Spectral gap of a quantum graph with eleven vertices and 17 wires

The wires are AB, AH, AJ, BC, CD, CE, CJ, DJ, EF, EG, FH, FI, GI of length 1; BG, DF, HK, IJ of length 3. The Hamiltonian is −d²/dx², with ψ continuous and outgoing slopes that add up to zero at each vertex, so λ₁ = 0. Bound the gap λ₂. How far does it rise when two vertices are merged?

Bounds are rounded outwards (lower ones down, upper ones up). Percentages and ratios come from the printed bounds.

Cutting HK disconnects the graph, so rearrangement compares it only with an interval of the same length 25 (Nicaise): λ₂ ≥ π²/625 ≥ 0.0157.

From above, take ψ linear on each wire, with A = 0, B = −1, C = −1, D = −1, E = −1, F = 0, G = −1, H = 2, I = −1, J = −1, K = 9.

wire | ℓ | ∫ψ′² | ∫ψ | ∫ψ²
AB | 1 | 1 | −1/2 | 1/3
AH | 1 | 4 | 1 | 4/3
AJ | 1 | 1 | −1/2 | 1/3
BC | 1 | 0 | −1 | 1
BG | 3 | 0 | −3 | 3
CD | 1 | 0 | −1 | 1
CE | 1 | 0 | −1 | 1
CJ | 1 | 0 | −1 | 1
DF | 3 | 1/3 | −3/2 | 1
DJ | 1 | 0 | −1 | 1
EF | 1 | 1 | −1/2 | 1/3
EG | 1 | 0 | −1 | 1
FH | 1 | 4 | 1 | 4/3
FI | 1 | 1 | −1/2 | 1/3
GI | 1 | 0 | −1 | 1
HK | 3 | 49/3 | 33/2 | 103
IJ | 3 | 0 | −3 | 3
all | 25 | 86/3 | 2 | 121

With its mean removed, λ₂ ≤ (86/3)/(121 − 2²/25) = 2150/9063 ≤ 0.2373.

On all such functions, ∫ψ′² − 0.21∫ψ² has the diagonal (2.79, 1.983, 3.72, 1.983, 2.79, 2.913, 1.983, 1.983, 1.983, 2.913, 0.1233) and the off-diagonals −1.035 for ℓ = 1 and −0.4383 for ℓ = 3. Of its pivots 2.79, 1.60, 3.05, 1.63, 2.36, 2.26, 1.12, 0.742, −1.47, 6.47, 0.036, one is negative, so these functions' gap exceeds 0.21. The rest of a general ψ vanishes at the vertices, adds its energy without a cross term, and costs at least π²/9. By Cauchy–Schwarz, 1/λ₂ ≤ 1/0.21 + 9/π², so λ₂ ≥ 0.1762. Dividing the wires into equal elements, the same two arguments give:

length | nodes | lower | upper | width/upper | time
1 | 19 | 0.2019 | 0.2062 | 2.1% | 1 ms
1/2 | 44 | 0.2025 | 0.2036 | 0.54% | 2 ms
1/4 | 94 | 0.20268 | 0.20295 | 0.13% | 6 ms
1/8 | 194 | 0.202722 | 0.202788 | 0.033% | 20 ms

On a wire of length ℓ, a solution of energy k² is fixed by its end values, which allows an exact count. The number of levels below k² is Σ⌊kℓ/π⌋ plus the number of negative Gaussian pivots of the vertex matrix with diagonal Σ cot kℓ and off-diagonals −1/sin kℓ.

Here every kℓ is below π, so only the pivots count.

k | pivots, A to K | count
0.45026 | 6.21, 3.51, 6.77, 3.58, 5.26, 4.93, 2.38, 1.52, −4.26, 13.1, 1.0×10⁻⁶ | 1
0.45027 | 6.21, 3.51, 6.77, 3.58, 5.26, 4.93, 2.38, 1.52, −4.26, 13.1, −4.0×10⁻⁵ | 2

The count alone gives 0.2027340 ≤ λ₂ ≤ 0.2027431, and its lower bound is 13 times the first one.

Merging is one constraint, so the new gap lies between λ₂ and λ₃. The same count gives λ₃ ≤ 0.5340, and is repeated for eight of the 55 pairs, starting where the trial ψ differs most.

merged | trial ψ at its vertices | new λ₂ ≥ | new λ₂ ≤ | change of midpoint
B with K | −1, 9 | 0.47187 | 0.47188 | +133%
A with K | 0, 9 | 0.43453 | 0.43454 | +114%
G with H | −1, 2 | 0.25391 | 0.25392 | +25%
A with D | 0, −1 | 0.21101 | 0.21103 | +4.1%
D with F | −1, 0 | 0.20772 | 0.20773 | +2.5%
B with D | −1, −1 | 0.20313 | 0.20314 | +0.20%
C with G | −1, −1 | 0.20285 | 0.20286 | +0.06%
E with G | −1, −1 | 0.20353 | 0.20354 | +0.39%

Among these, the largest rise is 133%, for B with K.